Sharing the kinetic energy among the terms of a Coulomb-plus-square-root potential for bottomonium

In the continuum in three dimensions, H = −0.2∇² + V(r), in GeV and GeV⁻¹, for two quarks of mass 5, with V(r) = −0.2/r + 0.7√r. Bound the lowest level E for ℓ = 0, ℓ = 1 and ℓ = 3 by splitting H into two one-term problems. Errors, in brackets, are relative to the kinetic energy.

Bounds are rounded outwards (lower ones down, upper ones up), and the scaled levels ε are rounded down. Errors come from the printed numbers.

Give each term a share x of T = −0.2∇². The lowest level of a sum is at least the sum of the lowest levels, which by scaling are 0.2ε/x for −0.2/r and 0.2·3.5^(4/5) x^(1/5) ε for 0.7√r. Each ε is the level for coefficients of unit size. It depends on λ, where the centrifugal term is (λ² − ¼)/r². For −1/r, ε = −1/(1 + 2λ)². Validated node counts bound ε from below in the other cases. The best shares make ⟨T⟩ equal in the pieces' own ground states. Next, λ²/r² can have its own shares y, so that a piece's kinetic part is proportional to x(−d²/dr² − 1/(4r²)) + yλ²/r², and its own λ is λ√(y/x). The best y make the pieces agree on ⟨1/r²⟩ too. Moments are uncertified, as is a piece's slack, which is its energy in the true state minus its lowest level. Errors are measured from the middle of the true level's interval.

For ℓ = 0, λ = 0.5, and the true level has 0.7835370 < E < 0.7835371, ⟨T⟩ ≈ 0.301 and ⟨1/r²⟩ ≈ 2.56. With ε = −0.25 and 1.83339, equal shares give −0.1000 + 0.8696, or E ≥ 0.769 (4.8%), and ⟨T⟩ ≈ 0.200 and 0.348. Shares 0.406 and 0.594 give −0.12315 + 0.90011, or E ≥ 0.7769 (2.2%), with ⟨T⟩ ≈ 0.303 and 0.303, and ⟨1/r²⟩ ≈ 3.03 and 2.31. With both kinds of share:
term | x | y | own λ | ε | level | ⟨1/r²⟩ | share of slack
−0.2/r | 0.3 | 0.537 | 0.66895 | −0.182956 | −0.121971 | 2.60 | 69%
0.7√r | 0.7 | 0.463 | 0.40664 | 1.78018 | 0.903167 | 2.59 | 31%
This sums to E ≥ 0.7811 (0.81%), so y removes 63% of the error. The radial function exp(−½(r/b)²) has ⟨H⟩ ≈ 0.3/b² − 0.225676/b + 0.725936√b. At b = 1.01 that is 0.2941 − 0.2234 + 0.7296, so E ≤ 0.801 (5.8%). The radial function exp(−½(r/b)^1.4) has ⟨H⟩ ≈ 0.14322627/b² − 0.1657656/b + 0.87041725√b. At b = 0.69 that is 0.3008323 − 0.2402400 + 0.7230229, so E ≤ 0.783616 (0.026%).

For ℓ = 1, λ = 1.5, and the true level has 1.1386570 < E < 1.1386571, ⟨T⟩ ≈ 0.300 and ⟨1/r²⟩ ≈ 0.446. With ε = −0.0625 and 2.30049, equal shares give −0.0250 + 1.0912, or E ≥ 1.066 (24%), and ⟨T⟩ ≈ 0.0500 and 0.436. Shares 0.204 and 0.796 give −0.06127 + 1.19753, or E ≥ 1.1362 (0.82%), with ⟨T⟩ ≈ 0.300 and 0.301, and ⟨1/r²⟩ ≈ 0.501 and 0.435. With both kinds of share:
term | x | y | own λ | ε | level | ⟨1/r²⟩
−0.2/r | 0.11 | 0.246 | 2.2432 | −0.0332227 | −0.060405 | 0.446
0.7√r | 0.89 | 0.754 | 1.3806 | 2.25208 | 1.198799 | 0.446
This sums to E ≥ 1.13839 (0.089%), so y removes 89% of the error. The radial function r exp(−½(r/b)^1.5) has ⟨H⟩ ≈ 0.2429667/b² − 0.10831459/b + 1.0109362√b. At b = 0.9 that is 0.2999589 − 0.1203495 + 0.9590583, so E ≤ 1.138668 (0.0037%).

For ℓ = 3, λ = 3.5, and the true level has 1.5458115 < E < 1.5458116, ⟨T⟩ ≈ 0.348 and ⟨1/r²⟩ ≈ 0.116. With ε = −0.015625 and 2.95445, equal shares give −0.0063 + 1.4014, or E ≥ 1.395 (43%), and ⟨T⟩ ≈ 0.0125 and 0.561. Shares 0.0947 and 0.9053 give −0.032999 + 1.578046, or E ≥ 1.54504 (0.22%), with ⟨T⟩ ≈ 0.348 and 0.349, and ⟨1/r²⟩ ≈ 0.124 and 0.116. With both kinds of share:
term | x | y | own λ | ε | level | ⟨1/r²⟩
−0.2/r | 0.044 | 0.105 | 5.4068 | −0.00716544 | −0.0325702 | 0.116
0.7√r | 0.956 | 0.895 | 3.3865 | 2.92299 | 1.5783501 | 0.117
This sums to E ≥ 1.545779 (0.0094%), so y removes 96% of the error. The radial function r³ exp(−½(r/b)^1.5) has ⟨H⟩ ≈ 0.3647202/b² − 0.0668816/b + 1.2484564√b. At b = 1.02 that is 0.3505577 − 0.0655702 + 1.2608792, so E ≤ 1.545867 (0.016%).